Using the spin of an open shell in a 2-RDM bound: 7 electrons in 6 orbitals of nitrogen difluoride with its F1–N–F3 angle at 85°

Nitrogen difluoride (F₂N, SMILES F[N]F, with its heavy atoms numbered from the left), with its F1–N–F3 angle set to 85°. It lies in the yz plane. Bond lengths in Å: F1–N, N–F3 1.33. We keep 7 electrons in 6 localized ROHF/6-31G* orbitals of the doublet, and freeze the other 18. Filled in the mean field: 1 = σ(F1–N), 2 = σ(N–F3), 3 = p(F3). Half filled: 4 = px(N). Empty: 5 = σ*(F1–N), 6 = σ*(N–F3).

H = Σ h_pq E_pq + ½ Σ (pq|rs)(E_pq E_rs − δ_qr E_ps), where E_pq = a_p†a_q + b_p†b_q, and a and b annihilate up and down electrons. Our bounds are for this finite model, defined by these rounded integrals, with h_pq = h_qp, (pq|rs) = (qp|rs) = (rs|pq) and all others zero. Repulsion integrals under 8 were replaced by their mean field. All energies are in millihartree.
h11 = −4125, h22 = −4840, h33 = −4086, h44 = −3396, h55 = −3111, h66 = −3603, h12 = −204, h13 = 115, h15 = 220, h16 = −111, h23 = 88, h25 = 62, h26 = 225, h35 = 44, h56 = 85
(11|11) = 894, (11|22) = 445, (11|33) = 342, (11|44) = 530, (11|55) = 747, (11|66) = 479, (22|22) = 894, (22|33) = 725, (22|44) = 530, (22|55) = 479, (22|66) = 747, (33|33) = 918, (33|44) = 380, (33|55) = 349, (33|66) = 603, (44|44) = 690, (44|55) = 589, (44|66) = 589, (55|55) = 725, (55|66) = 537, (66|66) = 725
(12|12) = 10, (14|14) = 18, (15|15) = 212, (16|16) = 15, (23|23) = 53, (24|24) = 18, (25|25) = 15, (26|26) = 212, (35|35) = 10, (36|36) = 27, (45|45) = 34, (46|46) = 34, (56|56) = 30
(11|12) = 17, (11|13) = 8, (11|15) = 100, (11|23) = −29, (11|25) = −33, (11|26) = 84, (11|35) = 32, (11|56) = −30, (22|12) = 17, (22|13) = −12, (22|15) = −84, (22|16) = 33, (22|23) = −10, (22|26) = −100, (22|35) = −22, (22|56) = −30, (33|15) = −27, (33|16) = 25, (33|26) = −212, (33|35) = −62, (33|56) = −26, (44|12) = 14, (44|13) = −10, (44|15) = −119, (44|16) = 8, (44|25) = −8, (44|26) = 119, (44|35) = 15, (55|12) = 13, (55|23) = −18, (55|25) = −21, (55|26) = 112, (55|35) = 28, (55|56) = −12, (66|12) = 13, (66|13) = −10, (66|15) = −112, (66|16) = 21, (66|35) = −10, (66|56) = −12
(12|15) = −12, (12|16) = 10, (12|23) = −8, (12|25) = −10, (12|26) = 12, (12|56) = −13, (13|15) = 17, (14|45) = −21, (15|16) = −13, (15|26) = −49, (15|56) = −11, (16|25) = −12, (16|56) = −18, (23|36) = −32, (23|56) = 13, (24|46) = 21, (25|26) = −13, (25|56) = 18, (26|35) = 33, (26|56) = 11, (45|46) = −8

How cheaply can we narrow the window on the energy E of the lowest doublet, and how much comes from its spin alone? The variational 2-RDM (two-electron reduced density matrix) lower bound, or bootstrap, is a semidefinite program. Its unknowns are the one- and two-body moments (expectation values), and it minimizes ⟨H⟩ under conditions that the true state meets. The moments that it finds, the minimizer, need not be those of any state. They can be taken real, and averaged over spin rotations and the changes of orbitals' signs that leave H unchanged. For an open shell, averaging over rotations makes the program smaller but the bound weaker. We start with the sum rules ⟨N⟩ = 7, ⟨E_pq N⟩ = 7⟨E_pq⟩ and ⟨S²⟩ = ¾, and with ⟨O†O⟩ ≥ 0 for every O that removes two electrons (the P condition), adds two (Q) or moves one (G). Our plan from the start is to take the state with Sz = S in place of the average over rotations. In the first step we compare that with some cheap conditions, and then we set a target for the gap. At each later step we try further conditions, going on to larger ones, up to a limit, if none gains much. We shortlist them by their results, and from that list keep the cheapest that meets the target, or else the cheapest that gains at least half as much as the best.

For orbital 1, say, α1 = a1†a1, β1 = b1†b1, α1′ = 1 − α1, n1 = E11, m1 = 2 − n1, q1 = n1 − 1, S1 is its spin, and s1 and d1 project on single and double occupation. A configuration lists the number of electrons in each orbital. The upper bound comes from a trial state, here the lowest doublet eigenvector, at −18076.181. Its main configurations, with their weights rounded down, are 222100 97.4%, 022120 1.0%, 202102 0.97%, 212101 0.13%, 122110 0.13%, 112111 0.09%. Numbers are computed in floating point unless they are called proved. Proved bounds are rounded outwards. Unproved energies and gains can be off by 1 in their last digit, as we round them so that they add up. Working uses the printed numbers, an expectation value given without working uses the unrounded moments, and a 0 may be a small number rounded.

Step 1. P, Q and G give −18081.022, which leaves a gap of 4.841. We show a few of the moments, rounded, in units of 10⁻⁴. We mostly pick ones that differ a lot from the trial state's, or that a test below depends on.
moment | meaning | trial state | minimizer
d6 | σ*(N–F3) doubly occupied | 103 | 140
S4·S5 | spin correlation of px(N) and σ*(F1–N) | −3 | 29
S4·S6 | spin correlation of px(N) and σ*(N–F3) | −2 | 16
S5·S6 | spin correlation of σ*(F1–N) and σ*(N–F3) | −5 | −1
E51 | an electron from σ(F1–N) to σ*(F1–N) | −134 | −137
E62 | an electron from σ(N–F3) to σ*(N–F3) | 150 | 163
E42E64 | electrons from σ(N–F3) to px(N) and from px(N) to σ*(N–F3) | −549 | −1146
Against the trial state, the minimizer changes the terms of H that move no electrons by +6.33. Among the others, it saves most on moving an electron from σ(N–F3) to σ*(N–F3) (−2.88), then an electron from σ(F1–N) to σ*(F1–N) (−1.72), then two electrons from σ(F1–N) and σ(N–F3) to σ*(F1–N) and σ*(N–F3) (−1.71).

In this step we search separately for inequalities that involve the total spin, and reserve up to two numbered tests for them, even if other kinds of test promise more. To find the other numbered tests, we scan thousands of simple inequalities and equations at the minimizer, and pick a few that it breaks, favouring short ones with a large estimated gain.

(1) Let T = S5 + S6, the spin of σ*(F1–N) and σ*(N–F3), and R = S − T. They must couple to spin ½, so T·S = ½(S² + T² − R²) is 0 if T² = 0, and otherwise has these ranges: T² = ¾, −¼ to ¾; T² = 2, −½ to 1. So T² − T·S ≥ 0.
⟨T·R⟩ = ⟨S1·S5 + S2·S5 + S3·S5 + S4·S5 + S1·S6 + S2·S6 + S3·S6 + S4·S6⟩ = −1 + 6 + (−13) + 29 + 5 + (−6) + 0 + 16 = 36
With T·S = T² + T·R, ⟨T² − T·S⟩ = ⟨−T·R⟩ = −36, which is impossible. The trial state gives 22.1. Mixing in 36/58.1 ≈ 62% of the trial state would repair it, so alone it can close at most that much of the gap.

(2) While σ*(F1–N) holds one electron, the other orbitals have spin 0 or 1, to make ½ in all. Then S5·S = ½(S² + S5² − (S − S5)²) is ¾ or −¼. So S5·S ≤ ¾ s5.
⟨S5·S⟩ = ⟨¾ s5 + S1·S5 + S2·S5 + S3·S5 + S4·S5 + S5·S6⟩ = ¾(26) + (−1) + 6 + (−13) + 29 + (−1) = 39.5
⟨¾ s5 − S5·S⟩ = ¾(26) − 39.5 = −20, which is impossible. The trial state gives 17.

Erdahl's T2 condition is ⟨O†O + OO†⟩ ≥ 0 for any sum O of products of a creator followed by two annihilators. The three-body terms cancel.
(3) This tests the amplitude for moving an electron from σ(N–F3) to σ*(N–F3) with the T2 operators u = b6†b4a6, v = a2†a4a6 and w = b6†b2a4, writing (u,v) for ⟨u†v + vu†⟩.
(u,u) = ⟨β4α6β6′ + β4′α6′β6⟩ = ⟨½ n6 − d6 − ⅔ S4·S6⟩ = ½(290) − 140 − ⅔(16) ≈ −5.7, which is already impossible
(v,v) = ⟨α2′α4α6 + α2α4′α6′⟩ = ⟨½ − ¼ m2 − ½ q4 − ¼ n6 + ¼ m2q4 + ¼ m2n6 + ¼ q4n6 − ⅓ S2·S4 − ⅓ S2·S6 + ⅓ S4·S6⟩ = 5000 − ¼(266) − ½(−5) − ¼(290) + ¼(−22) + ¼(521) + ¼(−17) − ⅓(−17) − ⅓(−6) + ⅓(16) = 4997
(w,w) = ⟨β2α4β6′ + β2′α4′β6⟩ = ⟨½ − ¼ m2 + ½ q4 − ¼ n6 − ¼ m2q4 + ¼ m2n6 − ¼ q4n6 − ⅓ S2·S4 − ⅓ S2·S6 + ⅓ S4·S6⟩ = 5000 − ¼(266) + ½(−5) − ¼(290) − ¼(−22) + ¼(521) − ¼(−17) − ⅓(−17) − ⅓(−6) + ⅓(16) = 5011.5
(u,v) = ⟨a4†b6†b4a2⟩ = ⟨⅙ E62 + ⅙ E62q4 + ⅓ E42E64⟩ = ⅙(163) + ⅙(−3) + ⅓(−1146) ≈ −355
(u,w) = ⟨a6†b4†b2a4⟩ = ⟨⅙ E62 + ⅙ E62q4 + ⅓ E42E64⟩ = ⅙(163) + ⅙(−3) + ⅓(−1146) ≈ −355
(v,w) = ⟨−a6†b6†b2a2⟩ = ⟨−½ E62²⟩ = −½(−2040) = 1020
For O = 19u + v + w, (O,O) = 361(−5.7) + 4997 + 5011.5 + 38(−355) + 38(−355) + 2(1020) ≈ −16989, which is impossible. The trial state gives 6658.

T1 is like T2, but for products of three annihilators. T2′ extends T2 by letting each of its two squares add its own single annihilators, on any of the same orbitals, to O. Braces limit O to some orbitals. Three sets in braces give the orbitals for each of O's three factors. Doublet or quartet limits O to that spin. We can ask that a few orbitals have a positive reduced density matrix, with only the electron numbers and spins that the other orbitals can complete. Its higher moments are new unknowns, shared with any other condition on those orbitals.
A condition's cost is its number of Lagrange multipliers: one for an equation or inequality, and r(r + 1)/2 for each spin block with r rows, which makes 2034 for P, Q and G. Its least eigenvalue is that of its matrix at the current minimizer, in the moments' units, with a row for each distinct product of operators. Its gain is the rise in the bound when we add it and solve again. A density matrix has a row for each allowed state. Higher moments are chosen to make the least eigenvalue as large as possible, even where kept conditions share them.
Instead of averaging over rotations, we can take the member |ψ⟩ of the multiplet with Sz = S. Its up and down moments are then separate unknowns, the sum rules say that N↑ − 4, N↓ − 3 and S₊ = Σ a_p†b_p annihilate it, and each block has one change in Sz instead of one spin.
To search for good orbitals for a type of condition, we estimate the gains of many choices, solve with up to three of the most promising, and list the best. Other candidates may just take the orbitals of a numbered test. In all we solve with 16 conditions, and list 8.
condition | cost | least eigenvalue | gain
(1) alone | 1 | – | 0.075
(2) for every choice of orbitals | 6 | – | 0.080
(1) for every choice of orbitals | 15 | – | 0.075
quartet T2 on {2,4,6} | 45 | −25 | 0.610
density matrix of {2,4,6} | 104 | −6.6 | 1.547
T2′ on {2,6}†{4}{2,6} | 115 | −84 | 1.257
doublet T1 on {1,4,5}{1,2,5,6}{1,2,5,6} | 595 | −63 | 2.512
P, Q and G for Sz = S | 5772 | – | 3.104
Taking Sz = S gains most in this table, but we put a low cap on the others' cost. Adding all of T1 instead would gain 3.524 at a cost of 2695. As planned, we take Sz = S from now on, and the gap falls to 1.737. We set a target of 0.4.

Step 2. The unit is now 10⁻⁵.
moment | meaning | trial state | minimizer
m1n5 | holes in σ(F1–N) times electrons in σ*(F1–N) | 4376 | 4595
m2n6 | holes in σ(N–F3) times electrons in σ*(N–F3) | 4343 | 4587
n5n6 | electrons in σ*(F1–N) times electrons in σ*(N–F3) | 257 | 723
α3 − β3 | spin density of p(F3) | 7 | 77
α4 − β4 | spin density of px(N) | 99654 | 99530

The negative eigenvalues of the whole T1 matrix, over spin orbitals, add up to −2715 in those units, with most weight on products of the orbitals 125 (15%), 156 (11%), 126 (9%) and 256 (7%). Those of T2 add up to −13256, led by 6†15 (5%), 2†15 (4%), 5†26 (4%) and 6†26 (4%).

(4) This tests the amplitude for moving a pair from σ(N–F3) to p(F3) with the T1 operators u = a2b2b6, v = a3b3b6 and w = a1b1b6.
(u,u) = ⟨α2β2β6 + α2′β2′β6′⟩ = ⟨β6 + α2′β2′ − α2′β6 − β2′β6⟩ = 1200 + 1040 − 1050 − 1167 = 23
(v,v) = ⟨α3β3β6 + α3′β3′β6′⟩ = ⟨β6 + α3′β3′ − α3′β6 − β3′β6⟩ = 1200 + 44 − 76 − 91 = 1077
(w,w) = ⟨α1β1β6 + α1′β1′β6′⟩ = ⟨β6 + α1′β1′ − α1′β6 − β1′β6⟩ = 1200 + 1073 − 108 − 134 = 2031
(u,v) = ⟨a3†b3†b2a2⟩ = 210
(u,w) = ⟨a2†b2†b1a1⟩ = 255
(v,w) = ⟨a3†b3†b1a1⟩ = 82
For O = 10u − 2v − w, (O,O) = 100(23) + 4(1077) + 2031 − 40(210) − 20(255) + 4(82) = −4533, which is impossible. The trial state gives 1460.

(5) X = β4 + β5 − β1′ takes integer values, so X(X − 1) ≥ 0.
⟨½X(X − 1)⟩ = ⟨β1′ − β1′β4 − β1′β5 + β4β5⟩ = 1216 − 153 − 1145 + 70 = −12, which is impossible. The trial state gives 17.7. So alone it can close at most 12/29.7 ≈ 40% of the gap.

(6) In a doublet, the spins of σ(N–F3) and σ*(N–F3) are correlated equally along every axis, since 3 S2z S6z − S2·S6 has spin 2, which can't couple ½ to ½.
⟨3 S2z S6z − S2·S6⟩ = ⟨−½ α2′α6 + ½ β2′α6 + ½ α2′β6 + a2†b6†b2a6 − ½ β2′β6⟩ = −½(1217) + ½(1154) + ½(1050) + 61 − ½(1167) = −29, which is impossible.

Spin-resolved P, Q and G count only the part of O|ψ⟩ whose spin equals its Sz = M ≥ 0. With O′ = [S₊, O] and O″ = [S₊, O′], its squared norm is ⟨O†O⟩ − ⟨O′†O′⟩/(2M + 2) + ⟨O″†O″⟩/(2(2M + 2)(2M + 3)). The quadrupole sum rules say that all two-body operators of spin 2 have zero expectation in a doublet.
We solve with 17 conditions, and list 12.
condition | cost | least eigenvalue | gain
(5) alone | 1 | – | 0.007
(5) for every choice of orbitals | 20 | – | 0.007
density matrix of {2,4} | 26 | – | 0.004
T1 on {1,3,5} | 92 | −44 | 0.109
T2 on {2,4} | 116 | −21 | 0.003
T2 on {2,6}†{1,5}{1,5} | 116 | −74 | 0.116
quadrupole sum rules | 120 | – | 0.298
T1 on {6}{1,2,3}{1,2,3} | 168 | −47 | 0.110
T1 on {1,2,5}{1,5,6}{1,5,6} | 482 | −130 | 0.536
spin-resolved Q | 786 | −35 | 0.030
spin-resolved P | 786 | −4.5 | 0.001
spin-resolved G | 3294 | −152 | 0.264
We keep the quadrupole sum rules, and the gap falls to 1.439.

Step 3. The unit is now 10⁻⁴.
moment | meaning | trial state | minimizer
m1n6 | holes in σ(F1–N) times electrons in σ*(N–F3) | 20 | 62
m2n6 | holes in σ(N–F3) times electrons in σ*(N–F3) | 434 | 455
α4 − β4 | spin density of px(N) | 9965 | 9955
α6 − β6 | spin density of σ*(N–F3) | 14 | 18
E61E52 | electrons from σ(F1–N) to σ*(N–F3) and from σ(N–F3) to σ*(F1–N) | −6 | 212

The negative eigenvalues of T1 add up to −213, led by 125 (14%), 156 (14%), 256 (10%) and 126 (8%). Those of T2 add up to −1025, led by 6†15 (5%), 2†15 (5%), 6†26 (4%) and 5†26 (4%).

(7) This tests the amplitude for moving a pair from σ(F1–N) to σ(N–F3) with the T1 operators u = a2b2b6, v = b1a2b5, w = a1b1b6 and x = a3b3b6.
(u,u) = ⟨α2β2β6 + α2′β2′β6′⟩ = ⟨β6 + α2′β2′ − α2′β6 − β2′β6⟩ = 119 + 103 − 106 − 114 = 2
(v,v) = ⟨β1α2β5 + β1′α2′β5′⟩ = ⟨β5 + β1′α2′ − β1′β5 − α2′β5⟩ = 118 + 18 − 112 − 15 = 9
(w,w) = ⟨α1β1β6 + α1′β1′β6′⟩ = ⟨β6 + α1′β1′ − α1′β6 − β1′β6⟩ = 119 + 107 − 12 − 14 = 200
(x,x) = ⟨α3β3β6 + α3′β3′β6′⟩ = ⟨β6 + α3′β3′ − α3′β6 − β3′β6⟩ = 119 + 4 − 7 − 8 = 108
(u,v) = ⟨−b2†b6†b5b1⟩ = 0
(u,w) = ⟨a2†b2†b1a1⟩ = 23
(u,x) = ⟨a3†b3†b2a2⟩ = 21
(v,w) = ⟨−a1†b6†b5a2⟩ = −34
(v,x) = 0
(w,x) = ⟨a3†b3†b1a1⟩ = 8
For O = 6u − 3v − w − x, (O,O) = 36(2) + 9(9) + 200 + 108 − 36(0) − 12(23) − 12(21) + 6(−34) + 6(0) + 2(8) = −255, which is impossible. The trial state gives 105. So alone it can close at most 255/360 ≈ 71% of the gap.

We solve with 16 conditions, and list 11.
condition | cost | least eigenvalue | gain
(7) alone | 1 | – | 0.149
(7) with any coefficients | 10 | −6.0 | 0.150
T1 on {1,5,6} | 92 | −3.6 | 0.048
T2 on {2,6}†{1,5}{1,5} | 116 | −6.2 | 0.109
T2 on {4,5} | 116 | −0.09 | 0.000
density matrix of {1,5,6} | 218 | – | 0.325
T1 on {5,6}{1,2,6}{1,5,6} | 440 | −12 | 0.511
T1 on {1,2,5}{1,5,6}{1,5,6} | 482 | −12 | 0.526
spin-resolved Q | 786 | −0.68 | 0.025
spin-resolved P | 786 | −0.20 | 0.001
spin-resolved G | 3294 | −3.2 | 0.091
We keep the density matrix of {1,5,6}, and the gap falls to 1.114.

Step 4.
moment | meaning | trial state | minimizer
m1m2 | holes in σ(F1–N) times holes in σ(N–F3) | 18 | 51
α4 − β4 | spin density of px(N) | 9965 | 9958
α6 − β6 | spin density of σ*(N–F3) | 14 | 17
E12E65 | electrons from σ(N–F3) to σ(F1–N) and from σ*(F1–N) to σ*(N–F3) | 118 | 167
E61E52 | electrons from σ(F1–N) to σ*(N–F3) and from σ(N–F3) to σ*(F1–N) | −6 | 198
Against the trial state, the minimizer changes the terms of H that move no electrons by +2.00. Among the others, it saves most on moving two electrons from σ(F1–N) and σ(N–F3) to σ*(F1–N) and σ*(N–F3) (−0.77), then a pair from σ(N–F3) to σ*(N–F3) (−0.47), then a pair from σ(F1–N) to σ*(F1–N) (−0.44).

The negative eigenvalues of T1 add up to −167, led by 125 (15%), 256 (11%), 156 (11%) and 126 (7%). Those of T2 add up to −808, led by 6†15 (5%), 1†26 (4%), 6†26 (4%) and 2†15 (4%).

(8) This tests the amplitude for moving two electrons from σ(N–F3) and σ*(F1–N) to σ(F1–N) and σ*(N–F3) with the T2 operators u = b6†a1b5, v = a6†a1a5, w = b2†a1b1 and x = b2†a1b3.
(u,u) = ⟨α1β5β6′ + α1′β5′β6⟩ = ⟨β5 − α1′β5 + α1′β6 − β5β6⟩ = 9
(v,v) = ⟨α1α5α6′ + α1′α5′α6⟩ = ⟨α5 − α1′α5 + α1′α6 − α5α6⟩ = 10
(w,w) = ⟨α1β1β2′ + α1′β1′β2⟩ = ⟨β2′ + α1′β1′ − α1′β2′ − β1′β2′⟩ = 199
(x,x) = ⟨α1β2′β3 + α1′β2β3′⟩ = ⟨β2′ − α1′β2′ + α1′β3′ − β2′β3′⟩ = 106
(u,v) = ⟨a5†b6†b5a6⟩ = 3
(u,w) = ⟨b1†b6†b5b2⟩ = 44
(u,x) = ⟨b3†b6†b5b2⟩ = −16
(v,w) = ⟨a6†b1†b2a5⟩ = 41
(v,x) = ⟨a6†b3†b2a5⟩ = 4
(w,x) = ⟨−b3†b1α1′ + b3†b1β2′⟩ = 8
For O = 6u + 4v − 2w + x, (O,O) = 36(9) + 16(10) + 4(199) + 106 + 48(3) − 24(44) + 12(−16) − 16(41) + 8(4) − 4(8) = −374, which is impossible. The trial state gives 401. So alone it can close at most 374/775 ≈ 48% of the gap.

(9) This tests the amplitude for moving two electrons from σ(N–F3) and σ*(F1–N) to σ(F1–N) and σ*(N–F3) with the T1 operators u = b1a5b6, v = b1b5a6 and w = b2a5b5.
(u,u) = ⟨β1α5β6 + β1′α5′β6′⟩ = ⟨β1′ − β1′α5 − β1′β6 + α5β6⟩ = 123 − 118 − 14 + 18 = 9
(v,v) = ⟨β1β5α6 + β1′β5′α6′⟩ = ⟨β1′ − β1′β5 − β1′α6 + β5α6⟩ = 123 − 112 − 16 + 15 = 10
(w,w) = ⟨β2α5β5 + β2′α5′β5′⟩ = ⟨β2′ − β2′α5 − β2′β5 + α5β5⟩ = 124 − 21 − 14 + 111 = 200
(u,v) = ⟨−a5†b6†b5a6⟩ = −3
(u,w) = ⟨b1†b6†b5b2⟩ = 44
(v,w) = ⟨−a6†b1†b2a5⟩ = −41
For O = 3u − 2v − w, (O,O) = 9(9) + 4(10) + 200 − 12(−3) − 6(44) + 4(−41) = −71, which is impossible. The trial state gives 77.

We solve with 24 conditions, and list 12. From a long list like this one we also drop some at random, but never the best of all.
condition | cost | least eigenvalue | gain
(8) alone | 1 | – | 0.060
(9) with any coefficients | 6 | −5.7 | 0.047
T1 on {5}{1,2}{5,6} | 78 | −6.3 | 0.064
T2 on {2,4} | 116 | −2.9 | 0.004
density matrix of {1,2,6} | 218 | – | 0.266
T2 on {2,6}†{1}{1,3,5} | 230 | −8.5 | 0.110
T1 on {1,2}{5,6}{1,2,5,6} | 440 | −9.9 | 0.272
T1 on {1,2,5}{1,5,6}{1,5,6} | 482 | −10 | 0.276
T1 on {1,2,5,6} | 620 | −11 | 0.309
spin-resolved P | 786 | −0.28 | 0.005
spin-resolved Q | 786 | −0.75 | 0.026
spin-resolved G | 3294 | −2.6 | 0.067
We keep the density matrix of {1,2,6}, and the gap falls to 0.848.

Step 5. The unit is now 10⁻⁵.
moment | meaning | trial state | minimizer
m2n6 | holes in σ(N–F3) times electrons in σ*(N–F3) | 4343 | 4500
n5n6 | electrons in σ*(F1–N) times electrons in σ*(N–F3) | 257 | 519
α4 − β4 | spin density of px(N) | 99654 | 99574
α6 − β6 | spin density of σ*(N–F3) | 143 | 202
E61E52 | electrons from σ(F1–N) to σ*(N–F3) and from σ(N–F3) to σ*(F1–N) | −59 | 1433

The negative eigenvalues of T1 add up to −1346, led by 125 (15%), 156 (11%), 126 (7%) and 256 (6%). Those of T2 add up to −6059, led by 6†15 (5%), 5†26 (4%), 5†56 (4%) and 5†15 (4%).

(10) This tests the amplitude for moving two electrons from σ(N–F3) and σ*(F1–N) to σ(F1–N) and σ*(N–F3) with the T2 operators u = b6†a1b5, v = b2†a1b1, w = b2†a1b3 and x = b6†a3b5.
(u,u) = ⟨α1β5β6′ + α1′β5′β6⟩ = ⟨β5 − α1′β5 + α1′β6 − β5β6⟩ = 88
(v,v) = ⟨α1β1β2′ + α1′β1′β2⟩ = ⟨β2′ + α1′β1′ − α1′β2′ − β1′β2′⟩ = 2096
(w,w) = ⟨α1β2′β3 + α1′β2β3′⟩ = ⟨β2′ − α1′β2′ + α1′β3′ − β2′β3′⟩ = 1122
(x,x) = ⟨α3β5β6′ + α3′β5′β6⟩ = ⟨β5 − α3′β5 + α3′β6 − β5β6⟩ = 1137
(u,v) = ⟨b1†b6†b5b2⟩ = 410
(u,w) = ⟨b3†b6†b5b2⟩ = −167
(u,x) = ⟨a3†a1β5 − a3†a1β6⟩ = −117
(v,w) = ⟨−b3†b1α1′ + b3†b1β2′⟩ = 101
(v,x) = 0
(w,x) = 0
For O = 10u − 2v + 2w + x, (O,O) = 100(88) + 4(2096) + 4(1122) + 1137 − 40(410) + 40(−167) + 20(−117) − 8(101) − 4(0) + 4(0) = −3419, which is impossible. The trial state gives 4425. So alone it can close at most 3419/7844 ≈ 44% of the gap.

(11) This tests the amplitude for moving a pair from σ(N–F3) to p(F3) with the T1 operators u = a2b2b6 and v = a3b3b6.
(u,u) = ⟨α2β2β6 + α2′β2′β6′⟩ = ⟨β6 + α2′β2′ − α2′β6 − β2′β6⟩ = 1162 + 1026 − 1045 − 1127 = 16
(v,v) = ⟨α3β3β6 + α3′β3′β6′⟩ = ⟨β6 + α3′β3′ − α3′β6 − β3′β6⟩ = 1162 + 40 − 62 − 71 = 1069
(u,v) = ⟨a3†b3†b2a2⟩ = 190
For O = 6u − v, (O,O) = 36(16) + 1069 − 12(190) = −635, which is impossible. The trial state gives 321.

We solve with 18 conditions, and list 12.
condition | cost | least eigenvalue | gain
(10) alone | 1 | – | 0.017
(11) with any coefficients | 3 | −17 | 0.017
(10) with any coefficients | 10 | −32 | 0.019
T2 on {3,4} | 116 | −9.9 | 0.002
density matrix of {2,3,6} | 218 | – | 0.047
density matrix of {1,3,5} | 218 | – | 0.068
T1 on {1,2,5,6} | 620 | −57 | 0.142
spin-resolved Q | 786 | −7.4 | 0.021
spin-resolved P | 786 | −2.0 | 0.002
T1 on {1,5}{2,6}{1,2,3,5,6} | 1128 | −79 | 0.302
T2 on {2,3,6}†{1,5}{1,3,5} | 1212 | −80 | 0.143
spin-resolved G | 3294 | −32 | 0.064
We keep T1 on {1,5}{2,6}{1,2,3,5,6}, and the gap falls to 0.546.

Step 6.
moment | meaning | trial state | minimizer
m3q4 | holes in p(F3) times excess electrons in px(N) | 0 | −57
n5n6 | electrons in σ*(F1–N) times electrons in σ*(N–F3) | 257 | 461
α3 − β3 | spin density of p(F3) | 7 | 27
α4 − β4 | spin density of px(N) | 99654 | 99613
E62² | a pair from σ(N–F3) to σ*(N–F3) | −19753 | −19902

The negative eigenvalues of T1 add up to −694, led by 445 (9%), 456 (7%), 266 (7%) and 236 (6%). Those of T2 add up to −3560, led by 5†26 (6%), 2†15 (5%), 6†15 (4%) and 1†15 (3%).

(12) An orbital that is empty or doubly occupied acts as a spin ½ (Anderson's pseudospin), which adding a pair flips. W = ¼[(n3 − 1)(n4 − 1) − (E34² + E43²)] is a product of the pseudospins of p(F3) and px(N). It is ¼ or −¾ if neither is singly occupied, and otherwise 0. So W ≤ ¼(1 − s4).
⟨¼(1 − s4) − W⟩ = ⟨½ − ¼ α3′ − ¼ β3′ − ½ α4 − ½ β4 + ¼ α3′α4 + ¼ β3′α4 + ¼ α3′β4 + ¼ β3′β4 + ½ α4β4 + a4†b4†b3a3⟩ = 50000 − ¼(103) − ¼(130) − ½(99812) − ½(199) + ¼(81) + ¼(80) + ¼(1) + ¼(14) + ½(18) + (−2) = −12.75, which is impossible. The trial state gives 0.

The Brillouin conditions are ⟨[H, E_pq]⟩ = 0, which holds in any eigenstate.
We solve with 23 conditions, and list 12.
condition | cost | least eigenvalue | gain
(12) alone | 1 | – | 0.016
Brillouin conditions | 15 | – | 0.003
density matrix of {3,4} | 26 | – | 0.017
density matrix of {3,4,5} | 218 | – | 0.026
T1 on {4}{1,2,4}{4,5,6} | 292 | −35 | 0.034
spin-resolved P | 786 | −2.1 | 0.001
spin-resolved Q | 786 | −7.3 | 0.014
T2 on {2,3,6}†{1,5}{1,3,5} | 1212 | −20 | 0.032
T2 on {1,2,3,6}†{2,4}{4,6} | 1796 | −34 | 0.026
T2′ on {3,4,6} | 1896 | −31 | 0.017
T1 on {1,2,3,5,6} | 2660 | −41 | 0.234
spin-resolved G | 3294 | −30 | 0.041
We keep T1 on {1,2,3,5,6}, and the gap falls to 0.312.

That meets the target. All three spin-resolved conditions and the quadrupole sum rules, in place of our additions, would leave 1.329. Leaving out each addition in turn would lose 0.119, 0.026, 0.048, 0.000 and 0.234. So T1 on {1,5}{2,6}{1,2,3,5,6}, the costliest that the target can spare, could now be dropped, which would save 1128 and leave a gap of 0.312. For comparison, P, Q and G for Sz = S would leave 0.325 with all of T1 at a cost of 8610, or 0.007 with all of T2′ at a cost of 109632.

For the conditions that we kept, the Lagrange multipliers write H as a constant plus terms with nonnegative expectation values (a sum-of-squares certificate, too long to print). Rounding them and the trial state, checking in exact arithmetic and rounding the result outwards proves −18076.494 ≤ E ≤ −18076.180.
Evaluating the certificate in the trial state shows where the remaining gap is, rounded so as to add up: 0.009 in P, 0.040 in Q, 0.154 in G, 0.018 in the density matrix of {1,5,6}, 0.014 in the density matrix of {1,2,6} and 0.077 in T1 on {1,2,3,5,6}. The other conditions have under 0.001 each.